Anticommutation bounds for the Kitaev model in a field on an 11-site fragment of the honeycomb lattice

With Pauli matrices X, Y, Z on 11 sites, H is the sum of
−XᵢXⱼ on i–j = 2–3, 4–8, 6–9, 7–10
−YᵢYⱼ on i–j = 1–4, 3–7, 10–11
−3ZᵢZⱼ on i–j = 2–6, 4–5, 7–8, 9–10
−Zᵢ on every site
Bound its lowest eigenvalue E₀.

Bounds, including those on the stars' eigenvalues, are rounded outwards (lower ones down, upper ones up). Percentages come from the printed bounds.

The 22 terms alone give E₀ ≥ −18×1 − 4×3 = −30. If strings P anticommute in pairs, (Σ cP)² = Σ c². Split H into such groups, and add up their minima:
  −X₂X₃ − Z₂ ≥ −√2
  −X₄X₈ − Y₁Y₄ − 3Z₄Z₅ ≥ −√11
  −X₆X₉ − 3Z₂Z₆ ≥ −√10
  −X₇X₁₀ − Y₁₀Y₁₁ − 3Z₉Z₁₀ ≥ −√11
  −Y₃Y₇ − 3Z₇Z₈ ≥ −√10
  the 10 terms left, one by one, ≥ −10
So E₀ ≥ −√2 − 2×√11 − 2×√10 − 10×1 ≥ −24.373.

Halving some terms between two groups does better:
  −0.5X₂X₃ − 0.5Y₃Y₇ − Z₃ ≥ −√1.5
  −0.5X₂X₃ − 3Z₂Z₆ ≥ −√9.25
  −0.5X₄X₈ − 0.5Y₁Y₄ − 3Z₄Z₅ ≥ −√9.5
  −0.5X₄X₈ − 0.5Y₁Y₄ − Z₄ ≥ −√1.5
  −0.5X₆X₉ − Z₆ ≥ −√1.25
  −0.5X₆X₉ − Z₉ ≥ −√1.25
  −0.5X₇X₁₀ − 0.5Y₃Y₇ − 3Z₇Z₈ ≥ −√9.5
  −0.5X₇X₁₀ − 0.5Y₁₀Y₁₁ − 3Z₉Z₁₀ ≥ −√9.5
  −0.5Y₁₀Y₁₁ − Z₁₀ ≥ −√1.25
  the 6 terms left, one by one, ≥ −6
So E₀ ≥ −2×√1.5 − √9.25 − 3×√9.5 − 3×√1.25 − 6×1 ≥ −24.092.

Or split H into stars, each with the field on a site and half of each of its bonds. Their lowest eigenvalues are at least −1.119 for {1,11}, −2.55 for {2,6,8,9}, −1.225 for {3}, −2.599 for {4,7,10} and −2.5 for {5}, so E₀ ≥ −23.96.

From above, take a stabilizer state with Z₁ = Z₂ = Z₃ = Z₄ = Z₅ = Z₆ = Z₇ = Z₈ = Z₉ = Z₁₀ = Z₁₁ = +1. Then Z₂Z₆ = Z₂·Z₆ = +1, Z₄Z₅ = Z₄·Z₅ = +1, Z₇Z₈ = Z₇·Z₈ = +1 and Z₉Z₁₀ = Z₉·Z₁₀ = +1. The other 7 terms average 0, as each anticommutes with one of these (X₂X₃ with Z₂, X₄X₈ with Z₄, X₆X₉ with Z₆, X₇X₁₀ with Z₇, Y₁Y₄ with Z₁, Y₃Y₇ with Z₃, Y₁₀Y₁₁ with Z₁₀). So E₀ ≤ −4×3 − 11×1 = −23.

A Lanczos vector on 2048 states certifies E₀ ≤ −23.58148. Relative to that upper bound, the groups are 2.2% off, the stars 1.6% and the stabilizer state 2.5%. A moment bound minimizes ⟨H⟩ requiring only ⟨O†O⟩ ≥ 0, for O in the span of 1 and:
  the 33 single Paulis (94 moments after symmetry): E₀ ≥ −24.489, 3.8% off
  the 22 terms, knowing only which anticommute (Lovász): E₀ ≥ −23.732, 0.64% off
  the terms, with their true products (213 moments): E₀ ≥ −23.640, 0.25% off
  + all strings on a site or bond (708 moments, 0.3 s): E₀ ≥ −23.58204, 0.0024% off
  + products of touching terms (886 moments, 0.5 s): E₀ ≥ −23.58150, <0.001% off
  + products of any two terms (4642 moments, 29 s): E₀ ≥ −23.58149, <0.001% off

Uncertified means of each type of term:
term | Lovász | last relaxation | a ground state
XX | 0.209 | 0.142 | 0.142
YY | 0.202 | 0.194 | 0.194
ZZ | 0.967 | 0.969 | 0.969
Z | 0.972 | 0.982 | 0.982